A Delsarte–Yudin test of an eigenspace embedding of the affine polar graph VO⁺(4, 2) as a ground state of 1/(r² + 2) on S⁵

N = 16 classical particles lie on the unit sphere in ℝ⁶, and r is the chord between two. The energy E sums 1/(r² + 2) over all 120 pairs, and E₀ is its minimum. The candidate is the vertices of the affine polar graph VO⁺(4, 2), which is distance-regular with intersection array {9, 4; 1, 6}, projected on the eigenspace −3 of its adjacency matrix and normalized.

Bounds are rounded outwards (lower ones down, upper ones up). Unlike other decimals, differences from a bound (also as percentages) use its printed value.

A vertex has 9, 6 others at graph distances 1, 2. The eigenvalue equation for the inner products t_i at distance i reads 9t₁ = −3, 1 + 4t₁ + 4t₂ = −3t₁, so they are −1/3, 1/3. Their squares sum to 8/3 over all vertices, which confirms the dimension 16/(8/3) = 6.

With t = x·y = 1 − r²/2, a pair has f(t) = 1/(4 − 2t). The zonal polynomials of S⁵ are P₁ = t, P₂ = (6t² − 1)/5, P₃ = (8t³ − 3t)/5, P₄ = (80t⁴ − 48t² + 3)/35, … Decimals are calculated from unrounded values, and then rounded.
t | partners n | f | P₂ | P₃ | P₄
−1/3 | 9 | 3/14 | −1/15 | 19/135 | −109/2835
1/3 | 6 | 3/10 | −1/15 | −19/135 | −109/2835
So E/N = ½ Σ n f = 261/140. The candidate's structure factors S_k = 1 + Σ n P_k are S₁ = 0, S₂ = 0, S₃ = 64/45, S₄ = 80/189, so it's a 2-design. Any configuration's S_k are sums of squares, and for h = Σ c_k P_k,
2E/N = 16c₀ − h(1) + Σ n (f − h) + Σ_(k≥1) c_k S_k.
A bound needs h ≤ f and c₁, c₂, … ≥ 0.

Interpolating f at its own −1/3, −1/3, 1/3, 1/3 gives Newton coefficients 3/14, 9/98, 27/490, 81/2450, and h = 639/2450 + (2691/19600) P₁ + (27/490) P₂ + (81/3920) P₃. It proves E₀/N ≥ 1.8495, and misses the candidate by (c₃S₃)/2 ≈ 0.015.

In an ideal 3-design, the 15 partners would have Σt = −1, Σt² = 5/3, Σt³ = −1. Gauss quadrature puts them at the roots of 27t² + 15t − 2, with weights 3.43, 11.57. The divided differences of f at −2/3, −2/3, 1/9, 1/9 are
order 0: 3/16, 3/16, 9/34, 9/34
order 1: 9/128, 27/272, 81/578
order 2: 81/2176, 243/4624
order 3: 729/36992
Newton's products expand as
t + 2/3 = 2/3 + P₁
(t + 2/3)² = 11/18 + (4/3) P₁ + (5/6) P₂
(t + 2/3)²(t − 1/9) = 25/162 + (145/216) P₁ + (55/54) P₂ + (5/8) P₃
So h = 1203/4624 + (39411/295936) P₁ + (945/18496) P₂ + (3645/295936) P₃. The slack f − h = (729/36992)(t + 2/3)²(t − 1/9)²/(2 − t) is nonnegative on [−1, 1). Hence E₀/N ≥ (16c₀ − h(1))/2 = (16 × 1203/4624 − 132/289)/2, and
1.8529 ≤ E₀/N ≤ 1.8643.

These bounds differ by 0.0114, which is 12% of the 0.0972 saved over random positions. Of the slack, 7.4% comes from t = −1/3, 15.4% from t = 1/3 and 77.2% from S₃. The candidate is not a ground state: numerical descent reaches a verified E/N ≤ 1.8540, which is below the candidate's E/N by 0.0103, or 90% of the gap. So 1.8529 ≤ E₀/N ≤ 1.8540.

Lower degrees give 1.814 (degree 1, contacts at −0.067) and 1.847 (degree 2, contacts at −1, 0.048).